Three-spin clusters in a Heisenberg magnet on a graph of eight sites and ten bonds

Site i has spin sᵢ and spin vector Sᵢ (ħ = 1). Enclose the lowest eigenvalue E₀ of
  (a) H = 4S₁·S₂ + 3S₁·S₃ + 5S₂·S₄ + 3S₃·S₄ + 3S₃·S₅ + 5S₄·S₆ + 3S₄·S₇ + 3S₅·S₇ + 4S₆·S₈ + 3S₇·S₈, with all spins 1/2
  (b) H = 2S₁·S₂ + 3S₁·S₃ + 3S₂·S₄ + 2S₃·S₄ + 4S₃·S₅ + 3S₄·S₆ + 2S₄·S₇ + 4S₅·S₇ + 2S₆·S₈ + 3S₇·S₈, with all spins 1/2

Bounds are rounded outwards (lower ones down, upper ones up). Percentages come from the rounded numbers as printed.

(a) Giving each term its own lowest eigenvalue, E₀ ≥ −27. On the doublets of three spins ½, the swaps 2Sᵢ·Sⱼ + ½ act as reflections in mirrors 60° apart. So a cluster with couplings u, v, w has the levels −(u + v + w)/4 ± R/2, with R² = u² + v² + w² − uv − uw − vw, and a quartet at (u + v + w)/4. Split H into these parts:
  3S₁·S₂ + 3S₁·S₃ has R² = 9 + 9 − 9 = 9, minimum −3
  S₁·S₂ + S₂·S₄ has R² = 1 + 1 − 1 = 1, minimum −1
  3S₂·S₄ + 3S₃·S₄ has R² = 9, minimum −3
  S₂·S₄ + S₄·S₆ has R² = 1, minimum −1
  3S₃·S₅ + 3S₅·S₇ has R² = 9, minimum −3
  3S₄·S₆ + 3S₄·S₇ has R² = 9, minimum −3
  S₄·S₆ + S₆·S₈ has R² = 1, minimum −1
  3S₆·S₈ + 3S₇·S₈ has R² = 9, minimum −3
The shared terms add up: 3 + 1 = 4 for S₁·S₂; 1 + 3 + 1 = 5 for S₂·S₄, S₄·S₆; 1 + 3 = 4 for S₆·S₈. So E₀ ≥ −18.

For an upper bound, take 3a + 4b + 4c − 2d, where a = (1,2)(3,4)(5,7)(6,8), b = (1,2)(3,5)(4,6)(7,8), c = (1,3)(2,4)(5,7)(6,8), d = (1,2)(3,8)(4,7)(5,6) are products of singlets (↑↓ − ↓↑)/√2. Between two of them, Sᵢ·Sⱼ is −3/4 or 3/4 times the overlap if their bonds link i to j in an odd or even number of steps, and otherwise 0. So
  ⟨a|H|a⟩ = (3/4)(−4 − 3 − 3 − 4) = −21/2
  ⟨a|b⟩ = 1/4, ⟨a|H|b⟩ = (3/16)(−4 − 3 − 3 − 5 − 3 − 3 − 4 − 3) = −21/4
  ⟨a|c⟩ = 1/2, ⟨a|H|c⟩ = (3/8)(−4 − 3 − 5 − 3 − 3 − 4) = −33/4
  ⟨a|d⟩ = −1/4, ⟨a|H|d⟩ = (−3/16)(−4 − 3 − 3 − 5 − 3 − 3 − 4 − 3) = 21/4
  ⟨b|H|b⟩ = (3/4)(−4 − 3 − 5 − 3) = −45/4
  ⟨b|c⟩ = 1/8, ⟨b|H|c⟩ = (3/32)(−4 − 3 − 5 − 3 − 3 − 5 − 3 − 3 − 4 − 3) = −27/8
  ⟨b|d⟩ = −1/4, ⟨b|H|d⟩ = (−3/16)(−4 − 3 − 3 − 5 − 3 − 3 − 4 − 3) = 21/4
  ⟨c|H|c⟩ = (3/4)(−3 − 5 − 3 − 4) = −45/4
  ⟨c|d⟩ = −1/8, ⟨c|H|d⟩ = (−3/32)(−4 − 3 − 5 − 3 − 3 − 5 − 3 − 3 − 4 − 3) = 27/8
  ⟨d|H|d⟩ = (3/4)(−4 − 3) = −21/4
and ⟨H⟩ = [9·(−21/2) + 24·(−21/4) + 24·(−33/4) − 12·(21/4) + 16·(−45/4) + 32·(−27/8) − 16·(21/4) + 16·(−45/4) − 16·(27/8) + 4·(−21/4)]/[9 + 24·(1/4) + 24·(1/2) − 12·(−1/4) + 16 + 32·(1/8) − 16·(−1/4) + 16 − 16·(−1/8) + 4] = −2217/152 ≤ −14.5855.

Hence −18 ≤ E₀ ≤ −14.5855, a gap of 23% of the trial energy's depth below the spectrum's mean (at 0). Numerically (uncertified) E₀ ≈ −15.2416, so the lower bound has 81% of the slack.

(b) Term by term, E₀ ≥ −21. Split H into these parts:
  2S₁·S₂ + 2S₁·S₃ has R² = 4 + 4 − 4 = 4, minimum −2
  S₁·S₃ + S₃·S₅ has R² = 1, minimum −1
  2S₂·S₄ + 2S₃·S₄ has R² = 4, minimum −2
  S₂·S₄ + S₄·S₆ has R² = 1, minimum −1
  3S₃·S₅ + 3S₅·S₇ has R² = 9, minimum −3
  2S₄·S₆ + 2S₄·S₇ has R² = 4, minimum −2
  S₅·S₇ + S₇·S₈ has R² = 1, minimum −1
  2S₆·S₈ + 2S₇·S₈ has R² = 4, minimum −2
Here 2 + 1 = 3 for S₁·S₃, S₂·S₄; 1 + 3 = 4 for S₃·S₅; 1 + 2 = 3 for S₄·S₆, S₇·S₈; 3 + 1 = 4 for S₅·S₇. So E₀ ≥ −14.

For an upper bound, take 3a + 5b + 4c − 2d, where a = (1,2)(3,4)(5,7)(6,8), b = (1,2)(3,5)(4,6)(7,8), c = (1,3)(2,4)(5,7)(6,8), d = (1,2)(3,8)(4,7)(5,6). So
  ⟨a|H|a⟩ = (3/4)(−2 − 2 − 4 − 2) = −15/2
  ⟨a|b⟩ = 1/4, ⟨a|H|b⟩ = (3/16)(−2 − 2 − 4 − 3 − 2 − 4 − 2 − 3) = −33/8
  ⟨a|c⟩ = 1/2, ⟨a|H|c⟩ = (3/8)(−2 − 3 − 3 − 2 − 4 − 2) = −6
  ⟨a|d⟩ = −1/4, ⟨a|H|d⟩ = (−3/16)(−2 − 2 − 4 − 3 − 2 − 4 − 2 − 3) = 33/8
  ⟨b|H|b⟩ = (3/4)(−2 − 4 − 3 − 3) = −9
  ⟨b|c⟩ = 1/8, ⟨b|H|c⟩ = (3/32)(−2 − 3 − 3 − 2 − 4 − 3 − 2 − 4 − 2 − 3) = −21/8
  ⟨b|d⟩ = −1/4, ⟨b|H|d⟩ = (−3/16)(−2 − 2 − 4 − 3 − 2 − 4 − 2 − 3) = 33/8
  ⟨c|H|c⟩ = (3/4)(−3 − 3 − 4 − 2) = −9
  ⟨c|d⟩ = −1/8, ⟨c|H|d⟩ = (−3/32)(−2 − 3 − 3 − 2 − 4 − 3 − 2 − 4 − 2 − 3) = 21/8
  ⟨d|H|d⟩ = (3/4)(−2 − 2) = −3
and ⟨H⟩ = [9·(−15/2) + 30·(−33/8) + 24·(−6) − 12·(33/8) + 25·(−9) + 40·(−21/8) − 20·(33/8) + 16·(−9) − 16·(21/8) + 4·(−3)]/[9 + 30·(1/4) + 24·(1/2) − 12·(−1/4) + 25 + 40·(1/8) − 20·(−1/4) + 16 − 16·(−1/8) + 4] = −1327/118 ≤ −11.2457.

Hence −14 ≤ E₀ ≤ −11.2457, a gap of 24% of the trial energy's depth below the spectrum's mean (at 0). Numerically E₀ ≈ −11.8440, so the lower bound has 78% of the slack.